Two spinless fermions in a double well, in one dimension

Two spinless fermions (ħ = m = 1) move in the continuum on the whole line, in the potential v(x) = −2/cosh²(x + 1) − 3/cosh²(x − 1). They have the Rydberg-dressed repulsion w(r) = 2/[1 + (r/2)⁶]. E is the lowest level.

Bounds, including those on v and orbital energies, are rounded outwards (lower ones down, upper ones up). Gaps come from the printed numbers.

Cutting the line at ±8 with Neumann conditions can only lower E, and v ≥ −0.001 outside. With one or two particles out there, their repulsion dropped and the rest bounded as below, the energy is at least −2.304 − 0.001 = −2.305 or −2 × 0.001 = −0.002. So a lower bound for |x| < 8 holds on the whole line, up to −2.305.

Inside the cuts, orbitals 1 to 8 have energies of at least −2.304, −1.448, −0.536, −0.027, 0.032, 0.103, 0.284, 0.479. Dropping w gives E ≥ −2.304 − 1.448 = −3.752.

A preliminary trial state gives E ≤ −2.82. Bazley's inequality w ≥ P[P(w + c)⁻¹P]⁻¹P − c holds for any projection P and shift c > 0. If P keeps the orbital products with energy under the cutoff −2.82 + c, all others stay at or above −2.82, and a finite matrix gives the bound. For the orbitals (1,2) alone, ⟨w⟩ ≈ 1.418 − 0.204 ≈ 1.214 would become 1/0.7242 − 0.5 ≈ 0.881 at c = 0.5. The cutoff −2.32 keeps (1,2), (1,3) and (1,4), where 1/(w + 0.5) ≈ [[0.724, −0.126, −0.124], [−0.126, 0.765, 0.117], [−0.124, 0.117, 1.561]]. From unrounded entries and orbital energies, H becomes [[−2.8150, 0.2222, 0.0972], [0.2222, −1.9824, −0.0841], [0.0972, −0.0841, −2.1759]], which gives −2.890. The best trial state's main configurations in the first eight orbitals have these uncertified weights.
orbitals | energy | in that matrix's lowest state | in the best trial state (hard-wall orbitals)
(1,2) | −2.304 − 1.448 = −3.752 | 0.9126 | 0.8076
(2,3) | −1.448 − 0.536 = −1.984 | left out | 0.0789
(1,3) | −2.304 − 0.536 = −2.840 | 0.0620 | 0.0550
(1,4) | −2.304 − 0.027 = −2.331 | 0.0254 | 0.0445
(1,6) | −2.304 + 0.103 = −2.201 | left out | 0.0095
(1,8) | −2.304 + 0.479 = −1.825 | left out | 0.0023
(2,5) | −1.448 + 0.032 = −1.416 | left out | 0.0005
all others | – | under 0.0005 | 0.0017

Rayleigh–Ritz with walls at ±8 gives upper bounds, and gaps are relative to w's effect, 0.930.
c | cutoff | Neumann states | lower | upper | gap | time
0.5 | −2.32 | 3 | −2.89 | −2.58 | 33% | 20 ms
1.5 | −1.32 | 12 | −2.828 | −2.814 | 1.5% | 20 ms
3 | 0.18 | 29 | −2.8238 | −2.8180 | 0.62% | 20 ms
5 | 2.18 | 71 | −2.8222 | −2.8196 | 0.28% | 30 ms
10 | 7.18 | 174 | −2.821578 | −2.821483 | 0.010% | 50 ms
30 | 27.18 | 583 | −2.8215524 | −2.8215465 | 0.00063% | 0.28 s
At the fixed cutoff 7.18, c = 0.5 gives −2.822517, c = 5 gives −2.821661, c = 10 gives −2.821578 and c = 11 gives only the omitted states' 7.18 − 11 = −3.82. Altogether −2.8215524 ≤ E ≤ −2.8215465.

Other repulsions give:
w | E
0.2/[1 + (r/2)⁶] | [−3.63240, −3.63239]
0.5/[1 + (r/2)⁶] | [−3.46445, −3.46444]
1/[1 + (r/2)⁶] | [−3.21354, −3.21353]
3/[1 + (r/2)⁶] | [−2.55507, −2.55495]